Laser alignment of ethylsilane at 30 GW/cm²

Treat ethylsilane (SMILES CC[SiH3]) as a rigid rotor with polarizabilities 9.44, 7.9 and 7.53 Å³ along its principal axes of inertia a, b and c (B3LYP/def2-SVPD), in a linearly polarized, nonresonant laser. With no angular momentum about the polarization, a state is a function of the polarization's direction n = (x, y, z) in that frame. In GHz, with L = −i n×∇ on the unit sphere, rounded rotational constants, a coupling of 0.3163 per Å³·GW/cm² and an isotropic shift dropped,

H = 23.5 L_x² + 4.76 L_y² + 4.38 L_z² − 18.1x² − 3.5y².

Ignoring nuclear spin, bound the ground level E, the distance δ to the lowest level that is odd under n → −n, and the alignment ⟨x²⟩. All claims are about this model, not about experiment.

Bounds, including derived ones, are rounded outwards (lower ones down, upper ones up). Percentages come from the printed numbers.

Write X = x², Y = y² and Z = z², so that X + Y + Z = 1. Since ‖(iL_x − w·yz)ψ‖² ≥ 0, L_x² ≥ w(Z − Y) − w²YZ for any real w, and cyclically for the other axes. The choices w = (−0.0487, 1.19, −1.141) give

23.5 L_x² ≥ −1.14445(Z − Y) − 0.055734715YZ,
4.76 L_y² ≥ 5.6644(X − Z) − 6.740636ZX,
4.38 L_z² ≥ −4.99758(Y − X) − 5.70223878XY,

so H ≥ U ≈ −7.438X − 7.3531Y − 6.8089Z − 0.0557YZ − 6.7406ZX − 5.7022XY. A quadratic on a triangle is lowest at a corner, or at a stationary point of an edge or of the inside. The corners give −7.4380, −7.3531 and −6.8089, and the stationary points −8.8233 at (0.547, 0, 0.453), −8.8215 at (0.507, 0.493, 0) and −8.8234 at (0.54, 0.083, 0.377). Hence E ≥ −8.824, where the potential alone gives −18.1.

The table shows what each square is worth, with the other w's optimized again. If the w's add to zero, U is the local energy of the exponential of a quadratic form, as in Barta's method. Slack is the distance to the best upper bound below, −8.1522577, relative to the zero-point energy 9.95.

choice | bound | slack
all three free | −8.824 | 6.8%
sum zero: (−0.0487, 1.2, −1.1513) | −8.824 | 6.8%
without 23.5 L_x² | −8.869 | 7.2%
without 4.76 L_y² | −10.61 | 25%
without 4.38 L_z² | −10.44 | 23%

Here the third free parameter gains almost nothing over Barta's form.

From above, a constant has energy −21.6/3, so E ≤ −7.200, too high by 9.6% of the zero-point energy. To converge, keep the spherical harmonics of one parity up to degree J (Ritz's upper bound), and among the rest replace the potential by −18.1. That lowers H and leaves only degree J + 2 coupled, while higher degrees lie above 4.38(J + 4)(J + 5) − 18.1.

J (even, odd) | E | odd level | δ | time
0, 1 | [−8.6, −7.2] | [−2.89, −2.41] | [4.3, 6.2] | 9 ms
2, 3 | [−8.1530, −8.1451] | [−2.8081, −2.8068] | [5.3370, 5.3462] | 10 ms
4, 5 | [−8.1522653, −8.1522577] | [−2.80795470, −2.80795410] | [5.34430, 5.34432] | 10 ms

This passes the three squares at J = 0. Without the laser δ would be 9.14, so it is now 0.58 of that. E is concave in the coefficient 18.1 of −x², with slope −⟨x²⟩. It is at least −8.06188 at 17.9 and −8.24297 at 18.3, and at most −8.15225 midway. So (−8.06188 + 8.15225)/0.2 ≤ ⟨x²⟩ ≤ (−8.15225 + 8.24297)/0.2, and the a axis of ethylsilane has 0.4518 ≤ ⟨x²⟩ ≤ 0.4536. The last Ritz state has means (0.453, 0.276, 0.271) for (X, Y, Z), uncertified.

Gaps and ratios use the printed bounds unless stated. Intermediate decimals and uncertified values are each rounded from full precision.